Casimir bounds for Ni₁₀ as a 10-site fragment of the kagome lattice

All 10 sites are Ni²⁺ (s = 1). H = Σ J Sᵢ·Sⱼ over 12 bonds (model values, cm⁻¹):
J = 20 on 1–2, 1–4, 2–4, 3–5, 3–6, 5–6, 6–8, 7–8, 8–9
J = 12 on 4–7, 6–7, 9–10
Bound E₀, the lowest of its 59,049 energies, by splitting H into solvable pieces.

Bounds are rounded outwards (lower ones down, upper ones up). Gaps, the slack and its shares come from the printed numbers.

If H is a sum of pieces, E₀ is at least the sum of their lowest eigenvalues. S(A) sums the spins on the sites A, so S(A)² = Σ s(s+1) + 2Σ Sᵢ·Sⱼ. Two such spins of sizes a and b, coupled to c (written a ⊗ b → c), have S(A)·S(B) = [c(c+1) − a(a+1) − b(b+1)]/2. Images are under the 4 symmetries generated by (1 2) and (3 5).

Minimizing each bond, E₀ ≥ −9×20×1×(1 + 1) − 3×12×1×(1 + 1) = −432. That would need S₆·S(3,5,7,8) = −4×2 = −8, below its minimum −5.

A star is a site with some of its neighbours. A linear program shares the couplings among stars:
  10 S₆·S(3,5,7,8) ≥ −10×1×(4 + 1) = −50
  10 S₄·S(1,2,7) ≥ −10×1×(3 + 1) = −40
  2 S₇·S(4,6,8) ≥ −2×1×(3 + 1) = −8
  10 S₁·S(2,4) ≥ −10×1×(2 + 1) = −30; likewise S₂·S(1,4)
  10 S₃·S(5,6) ≥ −10×1×(2 + 1) = −30; likewise S₅·S(3,6)
  10 S₈·S(6,7) ≥ −10×1×(2 + 1) = −30
  8 S₈·S(7,9) ≥ −8×1×(2 + 1) = −24
  12 S₉·S(8,10) ≥ −12×1×(2 + 1) = −36
Pairs in several pieces get their full J: 2×10 = 20 on 1–2, 1–4, 3–5, 3–6, 6–8; 10 + 2 = 12 on 4–7, 6–7; 10 + 8 + 2 = 20 on 7–8; 12 + 8 = 20 on 8–9 (and pairs equivalent by symmetry). So E₀ ≥ −50 − 40 − 8 − 2×30 − 2×30 − 30 − 24 − 36 = −308. No weights do better: ⟨Sᵢ·Sⱼ⟩ = −1.5 on 1–2, 1–4, 2–4, 3–5, 3–6, 5–6; −1 on 4–7, 6–7, 6–8, 8–9; −2 on 7–8, 9–10 obeys all such inequalities at this energy. But it makes S(1,2,4)² = 6 + 2×(−3×1.5) = −3, below its minimum 0.

Adding triangles:
  8 S₈·S(6,7,9) ≥ −8×1×(3 + 1) = −32
  10 S(1,2,4)² ≥ 0
  10 S(3,5,6)² ≥ 0
  6 S(6,7,8)² ≥ 0
  12 S₉·S(8,10) ≥ −12×1×(2 + 1) = −36
  12 S₄·S₇ ≥ −12×1×(1 + 1) = −24
Pairs in several pieces get their full J: 12 + 8 = 20 on 6–8, 7–8, 8–9. Subtract the squares' s(s+1) terms, 78×2 = 156. So E₀ ≥ −32 − 36 − 24 − 156 = −248.

S(A)², S(B)² and S(A)·S(B) commute, so mixed pieces are solvable too, bonded or not:
  12 S₄·S(1,2,7) + 2 S(1,2,7)² is least at 1 ⊗ 3 → 2: 12×(−4) + 2×12 = −24
  20 S₈·S(6,7,9) + 4 S(6,7,9)² is least at 1 ⊗ 2 → 1: 20×(−3) + 4×6 = −36
  10 S(3,5,6)² ≥ 0
  8 S₄·S(1,2) + 7 S(1,2)² is least at 1 ⊗ 1 → 0: 8×(−2) + 7×2 = −2
  −4 S₇·S(1,2) + S(1,2)² is least at 1 ⊗ 2 → 3: −4×2 + 6 = −2
  −8 S₉·S(6,7) + 2 S(6,7)² is least at 1 ⊗ 2 → 3: −8×2 + 2×6 = −4
  12 S₉·S₁₀ ≥ −12×1×(1 + 1) = −24
Pairs in several pieces get their full J: 14 + 4 + 2 = 20 on 1–2; 12 + 8 = 20 on 1–4; 4 − 4 = 0 on 1–7; 8 + 4 = 12 on 6–7; 8 − 8 = 0 on 6–9, 7–9. Subtract the squares' s(s+1) terms, 68×2 = 136. So E₀ ≥ −24 − 36 − 2 − 2 − 4 − 24 − 136 = −228.

Any state's mean energy bounds E₀ from above. A collinear state with 2, 6, 7, 9 down frustrates 1–4, 3–5, 6–7 and gives −7×20 − 2×12 + 12 + 2×20 = −112. In a coupled state Sᵢ acts as gᵢS(A) (projection theorem), with g = 1 at first. Joining A to B adds the energy K times the product S(A)·S(B), where K = Σ J gᵢgⱼ over the bonds between them:
  S₁ with S₂, 1 ⊗ 1 → 1: product (2 − 2 − 2)/2 = −1, K = 20, energy −20; g scales by 1/2 and 1/2.
  S₃ with S₅, 1 ⊗ 1 → 1: product (2 − 2 − 2)/2 = −1, K = 20, energy −20; g scales by 1/2 and 1/2.
  S(3,5) with S₈, 1 ⊗ 1 → 2: product (6 − 2 − 2)/2 = 1, K = 0, energy 0; g scales by 1/2 and 1/2.
  S(3,5,8) with S₆, 2 ⊗ 1 → 1: product (2 − 6 − 2)/2 = −3, K = 2×20×(1/4) + 20×(1/2) = 20, energy −60; g scales by (6 − 3)/2 = 3/2 and −1/2.
  S(1,2) with S₇, 1 ⊗ 1 → 2: product (6 − 2 − 2)/2 = 1, K = 0, energy 0; g scales by 1/2 and 1/2.
  S(3,5,6,8) with S₁₀, 1 ⊗ 1 → 2: product (6 − 2 − 2)/2 = 1, K = 0, energy 0; g scales by 1/2 and 1/2.
  S(3,5,6,8,10) with S₉, 2 ⊗ 1 → 1: product (2 − 6 − 2)/2 = −3, K = 20×(3/8) + 12×(1/2) = 13.5, energy −40.5; g scales by (6 − 3)/2 = 3/2 and −1/2.
  S(1,2,7) with S₄, 2 ⊗ 1 → 1: product (2 − 6 − 2)/2 = −3, K = 2×20×(1/4) + 12×(1/2) = 16, energy −48; g scales by (6 − 3)/2 = 3/2 and −1/2.
  S(1,2,4,7) with S(3,5,6,8,9,10), 1 ⊗ 1 → 0: product (0 − 2 − 2)/2 = −2, K = 12×(−3/8)×(3/4) + 20×(9/16)×(3/4) = 5.0625, energy −10.125.
So E₀ ≤ −2×20 − 60 − 40.5 − 48 − 10.125 = −198.625, with S = 0.

method | certified E₀ | relative gap to −209.94
12 bonds | ≥ −432.00 | 106%
+ 28 stars | ≥ −308.00 | 47%
+ 3 triangles | ≥ −248.00 | 18%
7 pieces as above | ≥ −228.00 | 8.6%
best mixed pieces found (0.5 s) | ≥ −224.01 | 6.7%
SDP, ⟨O†O⟩ ≥ 0 for O linear in the spins (30 moments, <0.1 s) | ≥ −265.34 | 26%
SDP, O quadratic (552 moments, 0.3 s) | ≥ −213.56 | 1.7%
collinear | ≤ −112.00 | 47%
coupled | ≤ −198.62 | 5.4%
matrix-product state (19 multiplets kept, S = 0, 0.9 s) | ≤ −209.94 | 0

Uncertified ⟨Sᵢ·Sⱼ⟩, averaged over images, in the matrix-product state (coupled state in brackets): −1.000 (−1.000) on 1–2, −0.889 (−0.750) on 1–4, −1.000 (−1.000) on 3–5, −0.948 (−0.750) on 3–6, −1.049 (−1.500) on 4–7, 0.352 (0.563) on 6–7, −0.716 (−1.500) on 6–8, −1.439 (−0.844) on 7–8, −1.302 (−1.125) on 8–9, −1.581 (−1.500) on 9–10. The last split's slack, −209.94 + 228 = 18.06, divides among its pieces by how far their means in that state (from unrounded correlations) exceed their minima:
piece | mean | minimum | share with images
12 S₉·S₁₀ | −19.0 | −24 | 28%
20 S₈·S(6,7,9) + 4 S(6,7,9)² | −31.4 | −36 | 25%
−8 S₉·S(6,7) + 2 S(6,7)² | −1.5 | −4 | 14%
10 S(3,5,6)² | 2.1 | 0 | 12%
8 S₄·S(1,2) + 7 S(1,2)² | −0.2 | −2 | 10%
12 S₄·S(1,2,7) + 2 S(1,2,7)² | −22.6 | −24 | 8%
−4 S₇·S(1,2) + S(1,2)² | −1.29 | −2 | 4%
Rounding makes the shares total 101%.